Delsarte–Yudin bounds for 35 particles on a circle with the attractive–repulsive power law r⁴ − 8r

N = 35 classical particles lie on the unit circle in ℝ², and r is the chord between two. The energy E sums r⁴ − 8r over all 595 pairs, and E₀ is its minimum. Particles may coincide.

Bounds are rounded outwards (lower ones down, upper ones up). Gaps and the slack on the trial come from the printed bounds, and shares of the slack are rounded so that they add up.

Write r⁴ − 8r as f(t), with t = x·y = 1 − r²/2. For a pair at the angle θ put P_k(t) = cos kθ. By the addition theorem, each structure factor S_k = 1 + (2/35) Σ_pairs P_k(t) is a sum of squares. For h = Σ c_k P_k,
E = 612.5 c₀ − 17.5 h(1) + Σ_pairs (f − h) + 17.5 Σ_(k≥1) c_k S_k,
so E₀ ≥ 612.5 c₀ − 17.5 h(1) if h ≤ f and c₁, c₂, … ≥ 0. Numerically f = −4.19 − 1.21 P₁ + 3.36 P₂ + 0.582 P₃ + 0.323 P₄ + 0.206 P₅ + 0.142 P₆ + … The negative P₁ term rules out h = f.

Linear programs find h, and interval arithmetic proves h ≤ f. The dual optimum (uncertified) gives a particle w partners at each contact point t, and its first negative S_k shows the least degree worth trying next.
degree | t (w) with w ≥ 0.01 | f(t) | lower bound | next S_k ≤ −0.002 (k ≤ 35) | seconds
1 | 0.206 (34) | −7.56 | −4498 | S₂ = −30 | 0.01
2 | 0.697 (34) | −5.86 | −3489 | S₃ = −24 | 0.04
3 | −0.149 (10.1), 0.826 (23.9) | −6.847, −4.598 | −3137 | S₄ = −8.2 | 0.04
4 | −0.005 (11.5), 0.857 (22.5) | −7.302, −4.197 | −3124 | S₅ = −20 | 0.04
5 | 0.151 (14.4), 0.908 (19.6) | −7.541, −3.398 | −3065 | S₆ = −25 | 0.06
7 | −0.139 (7.1), 0.491 (11.5), 0.939 (15.4) | −6.885, −7.035, −2.779 | −3019 | S₈ = −17 | 0.06
9 | −0.349 (3.5), 0.159 (7.8), 0.659 (10.2), 0.957 (12.5) | −5.861, −7.546, −6.142, −2.339 | −2995 | S₁₀ = −14 | 0.06
12 | −0.379 (2.7), 0.02 (5.6), 0.438 (7.1), 0.783 (8.7), 0.973 (9.9) | −5.679, −7.358, −7.218, −5.082, −1.856 | −2978.8 | S₁₃ = −14 | 0.06
35 | −0.575 (0.29), …, 0.83 (3.4), 0.911 (3.7), 0.967 (3.9), 0.995 (3.6) | −4.276, …, −4.549, −3.344, −2.051, −0.8 | −2960.5 | – | 0.2

The best of 300 descents has, numerically, 18 kinds of site, with t from −0.945 to 0.997. Its S_k start 17, 0.62, 1.1, 0.28, 0.24, 0.16. Its verified energy gives −2960.5 ≤ E₀ ≤ −2879.9. Random positions average −2490.6, so the correlation energy (the amount that the upper bound saves) is 389.3. Relative to the correlation energy, the gap is 416% at degree 1, 156% at 2, 66% at 3, 63% at 4, 48% at 5, 36% at 7, 30% at 9, 25% at 12 and 21% at 35.

A short certificate is exactly
h = −4.89 + 2.35 P₂ + 1.17 P₃ + 0.24 P₅ + 0.17 P₆ + 0.12 P₈ + 0.05 P₁₀ + 0.02 P₁₂,
with h ≤ f proved on 19 subintervals. It has h(1) = −0.77 against f(1) = 0, so E₀ ≥ −2982. Its slack on the trial is 102. From unrounded values, the S_k supply 49.1% of that, including S₂ (25.0%) and S₃ (22.3%). The table shares out the rest, assigning the trial's pairs to the nearest local minimum of f − h.
t | P₂, P₃, P₅, P₆, P₈, P₁₀, P₁₂ | f | h | pairs | share of slack
−1 | 1, −1, −1, 1, 1, 1, 1 | 0 | −3.590 | 19 | 27.8%
−0.371 | −0.725, 0.909, −0.946, 0.652, −0.995, 0.79, −0.151 | −5.729 | −5.729 | 65 | 4.9%
0.036 | −0.997, −0.108, 0.179, −0.977, 0.959, −0.936, 0.908 | −7.391 | −7.397 | 85 | 0.9%
0.449 | −0.597, −0.985, 0.727, 0.94, −0.834, 0.056, 0.768 | −7.184 | −7.193 | 109 | 1.3%
0.757 | 0.146, −0.536, −0.914, −0.426, 0.833, 0.669, −0.637 | −5.341 | −5.345 | 130 | 1.7%
0.972 | 0.89, 0.757, 0.375, 0.147, −0.321, −0.718, −0.957 | −1.890 | −1.892 | 187 | 14.3%

The same h gives E₀ ≥ −2.445N² + 0.385N for every N.
N | lower | upper
33 | −2649.9 | −2560.0
34 | −2813.4 | −2717.6
35 | −2982 | −2879.9
36 | −3155 | −3047
37 | −3333 | −3218

Must particles come close? If all pairs have r ≥ r₀, h ≤ f is only needed there, and degree 35 gives no gain for r₀ = 0.02, no gain for r₀ = 0.05 and no gain for r₀ = 0.1. The upper bound isn't exceeded, so this decides nothing.